Ising diamond chain, with J₁, J₂, J₃, J₄, J₅ and h

Each cell of an infinite diamond chain has spins a, b and c, each ±1. A prime marks a spin of the previous cell. The energy is the sum over cells of w = J₁bc + J₂(ab + ac′) + J₃(ac + ab′) + J₄aa′ + J₅(bb′ + cc′) − h(a + b + c). Bound the least energy per cell, E₀, over all sequences, for (J₁, J₂, J₃, J₄, J₅, h) = (−2, 2, 1, 2, 1, 3), (4, 3, 3, −2, 2, 5) and (−3, −2, 1, 2, 2, 3).

A sequence is a walk v → v′ on 8 states, the last cell, and w(x) is the cost of appending x. For any function u, u(v′) − u(v) telescopes, so E₀ ≥ min [w + u(v′) − u(v)] over all steps. Any cycle's mean cost is an upper bound, and the best u reaches the minimum mean cycle.

For (−2, 2, 1, 2, 1, 3), no step is cheaper than appending +++ to −−−, so E₀ ≥ −2 − 2 − 2 − 9 = −15. Let fₖ(v) = min [w + fₖ₋₁(v′)], with f₀ = 0, be the least cost of k steps from v.

v | w(+++) | w(++−) | w(+−+) | w(+−−) | w(−++) | w(−+−) | w(−−+) | w(−−−) | f₁ | f₂ | f₃ | f₄
+++ | −1 | 5 | 3 | 1 | −11 | −1 | 1 | 3 | −11 | −18 | −27 | −36
++− | −7 | 3 | −3 | −1 | −9 | 5 | 3 | 9 | −9 | −18 | −25 | −34
+−+ | −5 | 1 | 3 | 1 | −11 | −1 | 5 | 7 | −11 | −18 | −27 | −36
+−− | −11 | −1 | −3 | −1 | −9 | 5 | 7 | 13 | −11 | −22 | −29 | −38
−++ | −5 | 1 | −1 | −3 | −7 | 3 | 5 | 7 | −7 | −16 | −25 | −32
−+− | −11 | −1 | −7 | −5 | −5 | 9 | 7 | 13 | −11 | −22 | −29 | −38
−−+ | −9 | −3 | −1 | −3 | −7 | 3 | 9 | 11 | −9 | −20 | −27 | −36
−−− | −15 | −5 | −7 | −5 | −5 | 9 | 11 | 17 | −15 | −26 | −33 | −42

Cutting the walk into free pieces of k steps gives E₀ ≥ min fₖ/k = −15, −13, −11, −21/2. Karp's algorithm finds the cycle (+++ −++ +−−), which gives E₀ ≤ −25/3, leaving gaps of 26%, 18%, 11%, 8.6%. Gaps are relative to the full range of the energy per cell, from the minimum to the maximum mean cycle, 76/3. Take u = min [fₖ + (25/3)k] over k = 0 to 4. Then no excess Δ = w + u(v′) − u(v) + 25/3 is negative:

v | u | Δ(+++) | Δ(++−) | Δ(+−+) | Δ(+−−) | Δ(−++) | Δ(−+−) | Δ(−−+) | Δ(−−−)
+++ | −8/3 | 22/3 | 44/3 | 34/3 | 20/3 | 0 | 14/3 | 26/3 | 14/3
++− | −4/3 | 0 | 34/3 | 4 | 10/3 | 2/3 | 28/3 | 28/3 | 28/3
+−+ | −8/3 | 10/3 | 32/3 | 34/3 | 20/3 | 0 | 14/3 | 38/3 | 26/3
+−− | −16/3 | 0 | 34/3 | 8 | 22/3 | 14/3 | 40/3 | 52/3 | 52/3
−++ | 0 | 2/3 | 8 | 14/3 | 0 | 4/3 | 6 | 10 | 6
−+− | −16/3 | 0 | 34/3 | 4 | 10/3 | 26/3 | 52/3 | 52/3 | 52/3
−−+ | −10/3 | 0 | 22/3 | 8 | 10/3 | 14/3 | 28/3 | 52/3 | 40/3
−−− | −28/3 | 0 | 34/3 | 8 | 22/3 | 38/3 | 64/3 | 76/3 | 76/3

Δ vanishes along +−− → +++ → −++ → +−−, which repeats (+++ −++ +−−), so E₀ = (3J₁ − 2J₂ − 2J₃ − J₄ − 2J₅ − 3h)/3 = −25/3. No other cycle ties. A cheapest fault, …(+++ −++ +−−) +++ −++ +++ −++ +−− (+++ −++ +−−)…, pays 2/3 on −++ → +++. Now vary h ≥ 0 alone. As E₀ is concave, certificates at the crossings and limits (not shown) prove the whole table.

a ground state | E₀ | range
(+++ −−−) | −6 | 0 ≤ h ≤ 2/3
(+++ −++ +−−) | (−16 − 3h)/3 | 2/3 ≤ h ≤ 10/3
(+++ −++) | −2 − 2h | 10/3 ≤ h ≤ 10
(+++) | 8 − 3h | h ≥ 10

For (4, 3, 3, −2, 2, 5), no step is cheaper than appending +++ to +−−, so E₀ ≥ 4 − 2 − 4 − 15 = −17.

v | w(+++) | w(++−) | w(+−+) | w(+−−) | w(−++) | w(−+−) | w(−−+) | w(−−−) | f₁ | f₂ | f₃ | f₄
+++ | 3 | −5 | −5 | 3 | −7 | −3 | −3 | 17 | −7 | −20 | −35 | −50
++− | −7 | −7 | −15 | 1 | −5 | 7 | −1 | 27 | −15 | −30 | −45 | −60
+−+ | −7 | −15 | −7 | 1 | −5 | −1 | 7 | 27 | −15 | −30 | −45 | −60
+−− | −17 | −17 | −17 | −1 | −3 | 9 | 9 | 37 | −17 | −32 | −47 | −62
−++ | 7 | −1 | −1 | 7 | −11 | −7 | −7 | 13 | −11 | −22 | −33 | −48
−+− | −3 | −3 | −11 | 5 | −9 | 3 | −5 | 23 | −11 | −26 | −41 | −56
−−+ | −3 | −11 | −3 | 5 | −9 | −5 | 3 | 23 | −11 | −26 | −41 | −56
−−− | −13 | −13 | −13 | 3 | −7 | 5 | 5 | 33 | −13 | −28 | −43 | −58

So E₀ ≥ min fₖ/k = −17, −16, −47/3, −31/2. Karp's algorithm finds the cycle (++− +−+), which gives E₀ ≤ −15, leaving gaps of 4.2%, 2.1%, 1.4%, 1.0%. Gaps are relative to the full range, 48. Take u = min [fₖ + 15k] over k = 0 to 4. Then no excess Δ = w + u(v′) − u(v) + 15 is negative:

v | u | Δ(+++) | Δ(++−) | Δ(+−+) | Δ(+−−) | Δ(−++) | Δ(−+−) | Δ(−−+) | Δ(−−−)
+++ | 0 | 18 | 10 | 10 | 16 | 8 | 12 | 12 | 32
++− | 0 | 8 | 8 | 0 | 14 | 10 | 22 | 14 | 42
+−+ | 0 | 8 | 0 | 8 | 14 | 10 | 14 | 22 | 42
+−− | −2 | 0 | 0 | 0 | 14 | 14 | 26 | 26 | 54
−++ | 0 | 22 | 14 | 14 | 20 | 4 | 8 | 8 | 28
−+− | 0 | 12 | 12 | 4 | 18 | 6 | 18 | 10 | 38
−−+ | 0 | 12 | 4 | 12 | 18 | 6 | 10 | 18 | 38
−−− | 0 | 2 | 2 | 2 | 16 | 8 | 20 | 20 | 48

Δ vanishes along +−+ → ++− → +−+, which repeats (++− +−+), so E₀ = J₄ − J₁ − 2J₅ − h = −15. No other cycle ties. A cheapest fault, …(++− +−+) +−+ (++− +−+)…, pays 8 on +−+ → +−+. Now vary h ≥ 0 alone.

a ground state | E₀ | range
(++− +−+) | −10 − h | 0 ≤ h ≤ 14
(+++) | 18 − 3h | h ≥ 14

For (−3, −2, 1, 2, 2, 3), no step is cheaper than appending +++ to −−+, so E₀ ≥ −3 − 4 − 2 − 9 = −18.

v | w(+++) | w(++−) | w(+−+) | w(+−−) | w(−++) | w(−+−) | w(−−+) | w(−−−) | f₁ | f₂ | f₃ | f₄
+++ | −8 | −2 | 4 | −2 | −2 | 8 | 2 | 0 | −8 | −18 | −26 | −36
++− | −8 | 6 | 4 | 6 | −10 | 8 | −6 | 0 | −10 | −24 | −32 | −42
+−+ | −14 | −8 | 6 | 0 | −4 | 6 | 8 | 6 | −14 | −22 | −32 | −40
+−− | −14 | 0 | 6 | 8 | −12 | 6 | 0 | 6 | −14 | −24 | −32 | −42
−++ | −12 | −6 | 0 | −6 | 2 | 12 | 6 | 4 | −12 | −20 | −30 | −38
−+− | −12 | 2 | 0 | 2 | −6 | 12 | −2 | 4 | −12 | −20 | −30 | −38
−−+ | −18 | −12 | 2 | −4 | 0 | 10 | 12 | 10 | −18 | −26 | −36 | −44
−−− | −18 | −4 | 2 | 4 | −8 | 10 | 4 | 10 | −18 | −26 | −36 | −44

So E₀ ≥ min fₖ/k = −18, −13, −12, −11. Karp's algorithm finds the cycle (+++ −−−), which gives E₀ ≤ −9, leaving gaps of 43%, 19%, 14%, 9.5%. Gaps are relative to the full range, 21. Take u = min [fₖ + 9k] over k = 0 to 4. Then no excess Δ = w + u(v′) − u(v) + 9 is negative:

v | u | Δ(+++) | Δ(++−) | Δ(+−+) | Δ(+−−) | Δ(−++) | Δ(−+−) | Δ(−−+) | Δ(−−−)
+++ | 0 | 1 | 1 | 8 | 1 | 4 | 14 | 2 | 0
++− | −6 | 7 | 15 | 14 | 15 | 2 | 20 | 0 | 6
+−+ | −5 | 0 | 0 | 15 | 8 | 7 | 17 | 13 | 11
+−− | −6 | 1 | 9 | 16 | 17 | 0 | 18 | 6 | 12
−++ | −3 | 0 | 0 | 7 | 0 | 11 | 21 | 9 | 7
−+− | −3 | 0 | 8 | 7 | 8 | 3 | 21 | 1 | 7
−−+ | −9 | 0 | 0 | 15 | 8 | 15 | 25 | 21 | 19
−−− | −9 | 0 | 8 | 15 | 16 | 7 | 25 | 13 | 19

Δ vanishes along −−− → +++ → −−−, which repeats (+++ −−−), so E₀ = J₁ − J₄ − 2J₅ = −9. The only other such cycles, (++− −−+) and (+−− −++), share no state with it or each other, so there is no residual entropy. Now vary J₂ alone.

a ground state | E₀ | range
(++− −−+) | 2J₂ − 5 | J₂ ≤ −2
(+++ −−−) | −9 | −2 ≤ J₂ ≤ 1/2
(+++ −++ +−−) | (−26 − 2J₂)/3 | 1/2 ≤ J₂ ≤ 5
(−++) | −2 − 2J₂ | J₂ ≥ 5